Extinction rate of a population with double branching, coalescence and gap filling

Each site of an infinite chain is empty (0) or holds a particle (1). Strings of adjacent sites change as follows:
1 → 0 at rate 1
010 → 111 at rate 1
11 → 10 and 11 → 01 at rate 1.5 each
101 → 111 at rate 0.25
Bound the gap α above the empty state: the supremum of the rates at which the mean particle number decays exponentially from every finite start.

Bounds are rounded outwards (lower ones down, upper ones up). The percentage width comes from the printed bounds.

Let [w] count the occurrences of a pattern w, with * for any site, and let a prime denote the expected rate of change. Empty sites can be eliminated, as in [10] = [1] − [11]. Then
[1]′ = [1] − 7[11] + 0.25[1*1] + 1.75[111]
[11]′ = 2[1] − 9[11] + 2.5[1*1] − 3.5[111] − [1*11] − [11*1] + 2[1111]
[111]′ = [1] − 2[11] + 2.25[1*1] − 10.25[111] + 0.25[1*11] + 0.25[11*1] − 3.5[1111] − 2[11*11] + 2[11111]

Lower bounds. These equations need not close. It is enough to find a combination F, at least a multiple of the particle number, with F′ ≤ −γF in every finite configuration; then α ≥ γ.
- F = [1] has F′ = [1] − 7[11] + 0.25[1*1] + 1.75[111]. On the configurations 1, 11, 101, 111, 1001, 1011, 1101, 1111, −F′/F is −1.00, 2.50, −1.13, 3.00, −1.00, 1.25, 1.25, 3.25. In general −F′ + 1.25F = 5.25[11] + 0.25[001] + 2[011] ≥ 0, which does not show decay.
- F = 2[1] − [11] = [1] + [01] has F′ = −5[11] − 2[1*1] + 7[111] + [1*11] + [11*1] − 2[1111]. On the configurations 1, 11, 101, 111, 1001, 1011, 1101, 1111, −F′/F is 0, 1.67, 0.50, 1.25, 0, 1.20, 1.20, 1.00. In general −F′ = 4[011] + [101] + [0011] + [0101] ≥ 0, which does not show decay.
- F = 100[1] − 89[11] + 37[111] = 48[1] + 15[01] + 37[010] has F′ = −41[1] + 27[11] − 114.25[1*1] + 107.25[111] + 98.25[1*11] + 98.25[11*1] − 307.5[1111] − 74[11*11] + 74[11111]. On the configurations 1, 11, 101, 111, 1001, 1011, 1101, 1111, −F′/F is 0.41, 0.50, 0.98, 0.48, 0.41, 0.53, 0.53, 1.00. In general −F′ − 0.41F = 1.24[11] + 0.08[111] + 8.25[0011] + 24.25[0101] + 16[1010] + 111[1111] + 74[01010] ≥ 0, so α ≥ 0.41.

Upper bounds. Ending the process once its particles span more than 3 sites only speeds the decay. The shapes 1, 11, 101, 111 then have the generator G = [[−2,0,0,1], [5,−5,0,0], [2,0,−4.25,0.25], [0,5,4,−9]]. The vector f = (36, 44, 24, 39) has −Gf = (33, 40, 20.25, 35) ≤ 0.917f, so α ≤ 0.917. Widths 2, 4, 6, 9, 12 with f optimized give 2.00, 0.682, 0.597, 0.5763, 0.57416 (the last in 4 s).

An F with F′ ≥ −γF likewise gives α ≤ γ. Linear programs over the patterns up to each length, verified in integers, give:
length | α ≥ | α ≤ | seconds
1 | fails (≈ −1.3) | 4.00 | 0.1
2 | none | 1.46 | 0.2
3 | 0.413 | 0.946 | 0.2
4 | 0.532 | 0.721 | 0.2
5 | 0.5675 | 0.631 | 0.3
6 | 0.5724 | 0.598 | 0.7
8 | 0.57386 | 0.5784 | 12

So 0.57386 ≤ α ≤ 0.57416, a width of 0.052% of the upper bound. Of the lengths tried, 3 is the first to prove exponential extinction.